The least nuclear charge that holds four bosons, three of charge −1 and one of charge −3

In the continuum, bosons of unit mass, three of charge −1 and one of charge −3, surround a fixed charge Z: H = Σ (pᵢ²/2 − Zqᵢ/rᵢ) + Σ qᵢqⱼ/rᵢⱼ, with qᵢ their charges' magnitudes. Bound Z*, the infimum of the Z at which the bottom E of its spectrum is an eigenvalue.

Bounds are rounded outwards (lower ones down, upper ones up). Gaps come from the printed bounds.

1. Lieb's argument. Let ψ be a normalizable ground state, and take the inner product of (H − E)ψ = 0 with rᵢψ, the weight being cut off far away if need be. The Hamiltonian without particle i is at least E, and the kinetic term is positive, as rp² + p²r > 0 by Hardy's inequality. So Σⱼ qᵢqⱼ⟨rᵢ/rᵢⱼ⟩ < Zqᵢ. Summed over any group, with rᵢ + rⱼ ≥ rᵢⱼ, this gives (Σq)² − Σq² < 2ZΣq.
All particles: Z > (6² − (3 + 9))/12 = 2

2. Adding the last particle. Multiply a lowest state of the others by e^(−ζr), whose normalized density has a potential nowhere above ζ. Symmetry needn't be imposed, as the lowest energy is always bosonic. The energy changes by at most ζ²/2 − (Z − 5)ζ for a charge −1 and ζ²/2 − 3(Z − 3)ζ for a charge −3. For Z > 5 each can be negative, so E lies below every threshold, and is an eigenvalue by the HVZ theorem.

Result: 2 ≤ Z* ≤ 5. The gap is 50.0% of the charge that makes it neutral, 6.

At Z = 7, the best ζ in step 2 shows that removal costs I ≥ 2²/2 for a charge −1 and 12²/2 for a charge −3. The Hamiltonian without particle i is then at least E + Iᵢ, and step 1 sharpens to Σ Iᵢ⟨rᵢ⟩ < ZΣq − Σ qᵢqⱼ, over pairs. That gives 6⟨r⟩₁ + 72⟨r⟩₃ < 7·6 − 12 = 30, where the subscript is q. So the mean radii are below 5 and 0.417.

Second case. Bosons of unit mass, three of charge −1 and three of charge −3, surround a fixed charge Z: H = Σ (pᵢ²/2 − Zqᵢ/rᵢ) + Σ qᵢqⱼ/rᵢⱼ, with qᵢ their charges' magnitudes.

1. Lieb's argument. Taking in more and more of the particles:
Charge −3: Z > (9² − 3·9)/18 = 3
All particles: Z > (12² − (3 + 3·9))/24 = 4.75

2. Adding the last particle. The energy changes by at most ζ²/2 − (Z − 11)ζ for a charge −1 and ζ²/2 − 3(Z − 9)ζ for a charge −3. For Z > 11 each can be negative, so E lies below every threshold, and is an eigenvalue by the HVZ theorem.

Result: 4.75 ≤ Z* ≤ 11. Relative to the charge that makes it neutral, 12, the gaps are 66.7% (charge −3) and 52.1% (all particles).

At Z = 13, the best ζ in step 2 shows that removal costs I ≥ 2²/2 for a charge −1 and 12²/2 for a charge −3. That gives 6⟨r⟩₁ + 216⟨r⟩₃ < 13·12 − 57 = 99, where the subscript is q. So the mean radii are below 16.5 and 0.459.

Third case. Bosons of unit mass, four of charge −1 and one of charge −3, surround a fixed charge Z: H = Σ (pᵢ²/2 − Zqᵢ/rᵢ) + Σ qᵢqⱼ/rᵢⱼ, with qᵢ their charges' magnitudes.

1. Lieb's argument.
All particles: Z > (7² − (4 + 9))/14 = 18/7 ≥ 2.57

2. Adding the last particle. The energy changes by at most ζ²/2 − (Z − 6)ζ for a charge −1 and ζ²/2 − 3(Z − 4)ζ for a charge −3. For Z > 6 each can be negative, so E lies below every threshold, and is an eigenvalue by the HVZ theorem.

Result: 2.57 ≤ Z* ≤ 6. The gap is 49.0% of the charge that makes it neutral, 7.

At Z = 8, the best ζ in step 2 shows that removal costs I ≥ 2²/2 for a charge −1 and 12²/2 for a charge −3. That gives 8⟨r⟩₁ + 72⟨r⟩₃ < 8·7 − 18 = 38, where the subscript is q. So the mean radii are below 4.75 and 0.528.

Fourth case. Bosons of unit mass, six of charge −1 and one of charge −3, surround a fixed charge Z: H = Σ (pᵢ²/2 − Zqᵢ/rᵢ) + Σ qᵢqⱼ/rᵢⱼ, with qᵢ their charges' magnitudes.

1. Lieb's argument.
All particles: Z > (9² − (6 + 9))/18 = 11/3 ≥ 3.66

2. Adding the last particle. The energy changes by at most ζ²/2 − (Z − 8)ζ for a charge −1 and ζ²/2 − 3(Z − 6)ζ for a charge −3. For Z > 8 each can be negative, so E lies below every threshold, and is an eigenvalue by the HVZ theorem.

Result: 3.66 ≤ Z* ≤ 8. The gap is 48.2% of the charge that makes it neutral, 9.

At Z = 10, the best ζ in step 2 shows that removal costs I ≥ 2²/2 for a charge −1 and 12²/2 for a charge −3. That gives 12⟨r⟩₁ + 72⟨r⟩₃ < 10·9 − 33 = 57, where the subscript is q. So the mean radii are below 4.75 and 0.792.